Two bosons and an impurity in a one-dimensional trap

Two identical bosons A of mass 1 and an atom B of mass 2 move on a continuous line, each in a harmonic trap with ħ = ω = 1. Pairs repel by gδ(x − x′), with g(AA) = 2 and g(AB) = 10. E is the second level of odd parity of the internal motion, without the centre of mass's ½.

Bounds are rounded outwards (lower ones down, upper ones up). Gaps come from the printed numbers.

In mass-scaled coordinates this is a plane oscillator, where a pair of reduced mass μ makes a δ line of strength γ = g√μ: 2√(1/2) = 1.4142 for AA and 10√(2/3) = 8.1650 for AB. Each ordering fills a wedge of angle φ, with cos²φ = (1/2) × (2/3)/1² = 1/3 (54.736°) for AAB and cos²φ = (2/3) × (2/3)/2² = 1/9 (70.529°) for ABA. Free levels are 2, 4, 4, 6, 6, 6, 8, 8, …, and hard cores on all three pairs give 1 + 360°/70.529° in ABA, so 4 ≤ E ≤ 6.105.

In the free states with (3, 0) and (1, 2) quanta along and across AA, √π V = 1.4142 × [[1, 0], [0, 1/2]] + 2 × 8.1650 × [[7/27, −0.0642], [−0.0642, 11/18]] ≈ [[5.648, −1.048], [−1.048, 10.687]], with eigenvalues 5.439 and 10.896, so first order estimates 4 + 5.439/√π = 7.069, beyond even the hard-core value.

Weinstein weakens each line by letting it act on only n Hermite modes. With G their free resolvent, each negative eigenvalue of 1/γ + G(ε) is a level lifted above ε. Take ε = 4.26 and the mode x exp(−x²/2), which leaves 2.76 for the motion across. On one line G = Γ(−1.13)/2Γ(−0.63) = −0.9761. Between lines whose directions differ by θ, √π G = Σⱼ C(2j, j) 4⁻ʲ cos²ʲ⁻¹θ (cos²θ − 2j sin²θ)/(2j + 2 − ε):
AA and AB, θ = 54.736°: √(1/3) × [−1/2.26 + (1/2)/0.26 − (7/24)/1.74 − (55/432)/3.74 − (175/3456)/5.74 + …], so the whole series gives G = 0.4126
AB and the other AB, θ = 180° − 70.529°: −√(1/9) × [−1/2.26 + (5/6)/0.26 − (31/216)/1.74 − (235/11664)/3.74 − 0.00263/5.74 + …], so G = −0.5029.
On AA and the normalized sum of the AB modes (whose coupling to AA gains √2), 1/γ + G = [[0.7071 − 0.9761, 0.5835], [0.5835, 0.1225 − 0.9761 − 0.5029]], with eigenvalues −1.61 and −0.015. Of three free levels under 4.26, one can stay, so E ≥ 4.26. At 4.31, [[−0.084, 0.442], [0.442, −1.075]] lifts one of three, too few.

Rayleigh–Ritz with polynomials in each wedge's polar coordinates gives upper bounds. Gaps are relative to the shift from 4, about 1.16.
n | trial functions | lower | upper | gap | time
1 | hard cores | 4.26 | 6.11 | 159% | 40 ms
2 | hard cores | 5.08 | 6.11 | 89% | 50 ms
4 | 40 | 5.1613 | 5.1643 | 0.26% | 60 ms
8 | 84 | 5.16378 | 5.16409 | 0.027% | 0.11 s
16 | 180 | 5.164036 | 5.164082 | 0.0040% | 0.14 s
32 | 288 | 5.1640734 | 5.1640812 | 0.00067% | 0.33 s
So 5.1640734 ≤ E ≤ 5.1640812. Eight modes give 4.524 without AA (whose trial ⟨V⟩ is 0.418) and 4.338 without AB (whose trial ⟨V⟩ is 0.116).

The same methods enclose the other low levels of this symmetry.
level | free | bounds (lower at n = 8) | all cores hard
lowest | 2 | [3.251012, 3.251090] | 1 + 180°/54.736° ≈ 4.289 in AAB
third | 4 | [5.814447, 5.814449] | 3 + 180°/54.736° ≈ 6.289 in AAB
fourth | 6 | [6.396452, 6.396456] | 1 + 360°/54.736° ≈ 7.577 in AAB
fifth | 6 | [7.09960, 7.10036] | 3 + 360°/70.529° ≈ 8.104 in ABA
sixth | 6 | [7.774760, 7.774773] | 5 + 180°/54.736° ≈ 8.289 in AAB

Scaling all couplings:
g(AA), g(AB) | lower at n = 16 | upper
0.2, 1 | 4.2588240 | 4.2588251
1, 5 | 4.814107 | 4.814131
4, 20 | 5.534409 | 5.534464
20, 100 | 6.0794396 | 6.0794403